Weighted clusters for the spin-1 Heisenberg model on the frustrated bilayer triangular lattice, J = (1, 1, 1)

Spins 1 sit on the infinite frustrated bilayer triangular lattice. Its 2D cell has two sites (A1, A2), and A1(1,0) is A1 shifted by (1,0) cells. Each cell's 13 bonds form three symmetry classes:
class 1, J₁ = 1: A1–A1(1,0), A1–A1(0,1), A1–A1(1,−1), A2–A2(1,0), A2–A2(0,1), A2–A2(1,−1) (in a layer, making separate nets)
class 2, J₂ = 1: A1–A2 (rungs, making dimers)
class 3, J₃ = 1: A1–A2(1,0), A1–A2(−1,0), A1–A2(0,1), A1–A2(0,−1), A1–A2(1,−1), A1–A2(−1,1) (diagonals between the layers, making a connected net)
H = Σ J Sᵢ·Sⱼ counts each bond once, with ħ = 1. Bound the ground-state energy per site, e.

Bounds are rounded outwards (lower ones down, upper ones up), and a tiny safety margin can shift even round values. Unless stated otherwise, gaps and percentages come from the printed numbers.

Let c₁, c₂, c₃ be the means of ⟨S·S⟩ over each class. Then e = 3c₁ + 0.5 c₂ + 3c₃. Adding angular momenta shows −c₂ ≥ −1 on a bond and 6c₁ + 3c₂ + 6c₃ ≥ −6 on a 6-site simplex (A1, A2, A1(1,0), A1(0,1), A2(1,0), A2(0,1)). Multiplying by 1 and 0.5 and summing gives e ≥ −4.0000.

Any state bounds e from above. These repeat a unit along the given cell vectors, perhaps with commuting or disjoint gates on top, so that interval arithmetic can evaluate them on the infinite lattice.
optimized unit | repeated by | e ≤
six unentangled spins | (1,1) (1,−2) | −2.5 + 10⁻⁶
six spins with 39 commuting gates exp(−iθSᶻSᶻ), one a bond, in local axes | (1,1) (1,−2) | −2.7547
one 10-site and one 8-site cluster | (4,−5) (1,1) | −2.6302
two 10-site and one 4-site cluster joined by eight 3-site gates | (3,0) (2,−4) | −2.6982

For Anderson's cluster bound, spread one cell's total couplings, 6 for c₁, 1 for c₂ and 6 for c₃, over the matching terms in a cluster, to make an operator W. Averaged over its symmetry copies, ⟨W⟩ = 2e in the ground state, so e ≥ λ/2 for its lowest eigenvalue λ. The weights can be tuned, and other terms added with weights that cancel over equivalent places, since neither changes that average. These are six of 43 clusters tried with tuned weights, each the best trade-off of bound and simplicity in its size range, except V, picked as a weaker contrast:
I, a tetrahedron: A1, A2, A2(1,0), A2(0,1)
II, a 5-site simplex: A1, A2, A1(1,0), A2(1,0), A2(0,1)
III, A1 with six of its 13 neighbours: A1, A1(−1,0), A2, A1(0,−1), A1(−1,1), A2(0,−1), A2(−1,1)
IV, a tetrahedron with four of its 16 neighbours: A1, A2, A1(1,0), A2(1,0), A1(0,1), A2(0,1), A1(1,−1), A2(1,−1)
V, A1 with seven of its 13 neighbours: A1, A2, A1(1,0), A1(−1,0), A1(0,1), A1(0,−1), A1(1,−1), A1(−1,1)
VI, a 6-site simplex with four of its 18 neighbours: A1, A2, A1(1,0), A1(0,1), A2(1,0), A2(0,1), A1(1,1), A1(1,−1), A2(1,1), A2(1,−1)

The table has certified lower bounds on e, with the number of free weights in brackets. The gap is from a row's best bound to the best trial state's energy, relative to that energy's magnitude, 2.7547.
cluster | sites | bonds by class | equal weights | tuned weights | added pair terms | added four-site terms | gap | seconds
I | 4 | 3+1+2 | −6.0001 | −4.6219 (1) | −4.5418 (2) | none free | 65% | <0.1
II | 5 | 4+2+4 | −4.7501 | −4.0001 (3) | −4.0001 (6) | −4.0001 (7) | 45% | 0.1
III | 7 | 7+3+7 | −5.0715 | −3.5111 (7) | −3.4825 (16) | −3.3934 (40) | 23% | 0.6
IV | 8 | 10+4+10 | −4.3001 | −3.4706 (3) | −3.4605 (6) | −3.3814 (15) | 23% | 0.8
V | 8 | 12+1+6 | −3.6224 | −3.5785 (1) | −3.5757 (2) | none free | 30% | 0.3
VI | 10 | 14+5+14 | −3.7564 | −3.2915 (8) | −3.2845 (16) | not run | 19% | 9
On VI, tuned weights close 46% of the gap from −3.7564 and added pair terms 0.70%. The 7 sites of III beat the 8 of V by 0.1823.

Number the sites of VI from 1 to 10. Each row's terms share its weight evenly.
for | terms | equal weight | mean in a ground state of that W | tuned weight
c₁ | 1–3, 2–5, 3–4, 5–6 | 12/7 | −0.116 | 2.67
c₁ | 1–4, 2–6 | 6/7 | −1.220 | 0.63
c₁ | 1–8, 2–10, 4–7, 6–9 | 12/7 | −0.873 | 1.14
c₁ | 3–7, 3–8, 5–9, 5–10 | 12/7 | −0.884 | 1.56
c₂ | 1–2, 4–6 | 0.4 | 1.000 | 0.61
c₂ | 3–5 | 0.2 | 1.000 | 0.57
c₂ | 7–9, 8–10 | 0.4 | 1.000 | −0.18
c₃ | 1–5, 2–3, 3–6, 4–5 | 12/7 | −0.116 | 2.67
c₃ | 1–6, 2–4 | 6/7 | −1.220 | 0.63
c₃ | 1–10, 2–8, 4–9, 6–7 | 12/7 | −0.873 | 1.14
c₃ | 3–9, 3–10, 5–7, 5–8 | 12/7 | −0.884 | 1.56
Equal weights let c₃ be −1.220 on 1–6 but −0.116 on the equivalent 1–5. Tuning gives these two terms the weights 0.32 and 0.67, and both means become −0.632 in a mixture of the tuned W's lowest states. For total Sᶻ = 0, 1, 2, 3, 4, W's lowest levels are −6.5834, −6.5834, −6.5834, −6.5798, −6.3472, and no other sector goes below the least of them. With these rounded weights, interval Cholesky factorization proves W ≥ −6.5834, so e ≥ −3.2917. The table's −3.2915 comes from a separate certificate, with the weights tuned to seven decimals.

That optimum still tells apart operators that the lattice makes equivalent. Added terms equalize the sets (a) and (b) in turn, each the best of up to four tried, using six of the eight further free weights.
set | added terms | mean just before its turn | weight
(a) | (S·S)² on 1–3, 2–5, 3–4, 5–6 | 1.572 | −0.175
(a) | (S·S)² on 1–4, 2–6 | 1.624 | 0.099
(a) | (S·S)² on 1–8, 2–10, 4–7, 6–9 | 1.572 | −0.09
(a) | (S·S)² on 3–7, 3–8, 5–9, 5–10 | 1.627 | 0.166
(b) | (S·S)² on 1–5, 2–3, 3–6, 4–5 | 1.582 | −0.175
(b) | (S·S)² on 1–6, 2–4 | 1.630 | 0.099
(b) | (S·S)² on 1–10, 2–8, 4–9, 6–7 | 1.581 | −0.09
(b) | (S·S)² on 3–9, 3–10, 5–7, 5–8 | 1.629 | 0.166
The eleven earlier weights are now 2.527, 0.702, 1.069, 1.702, 0.05, 0.379, 0.571, 2.527, 0.702, 1.069, 1.702. With this rounding, W ≥ −6.5691, so e ≥ −3.2846, a gain of 0.0071. With unrounded weights, the two steps bring 55% and 45% of the gain. The table's −3.2845 comes from a separate certificate, with all 16 free weights tuned to seven decimals.

The best lower bound is the table's entry for VI with added pair terms, whose certificate isn't printed. So −3.2845 ≤ e ≤ −2.7547, which is 0.2547 to 0.7845 below the unentangled state's −2.5.
uncertified mean | optimum of cluster VI | best trial state | difference × coefficient in e
c₁ | −0.6304 | −0.5424 | 0.2640
c₂ | 0.9962 | 0.9999 | 0.0019
c₃ | −0.6304 | −0.5424 | 0.2640
The last column adds up to 0.5299, which differs from cluster VI's gap of 0.5298 owing to rounding.

Retuning cluster IV, without added terms, at other values of J₃ gives these bounds, beside its uncertified means:
J₃ | e ≥ | c₁ | c₂ | c₃
0.25 | −2.5263 | −0.80 | −0.71 | 0.29
0.5 | −2.5841 | −0.77 | 0.76 | −0.43
0.75 | −2.9913 | −0.70 | 0.98 | −0.61
1.25 | −3.9791 | −0.62 | 0.99 | −0.69
1.5 | −4.5110 | −0.57 | 0.95 | −0.73
2 | −5.7053 | 0.03 | 0.26 | −0.99
Used as a trial state at another J₃, the original ground state has energy e + (3c₃)(J₃ − 1), which can't be below that row's bound. Since e ≤ −2.7547, J₃ = 2 gives c₃ ≥ (−5.7053 + 2.7547)/3 ≥ −0.984 and J₃ = 0.5 gives c₃ ≤ (−2.5841 + 2.7547)/(−1.5) ≤ −0.113.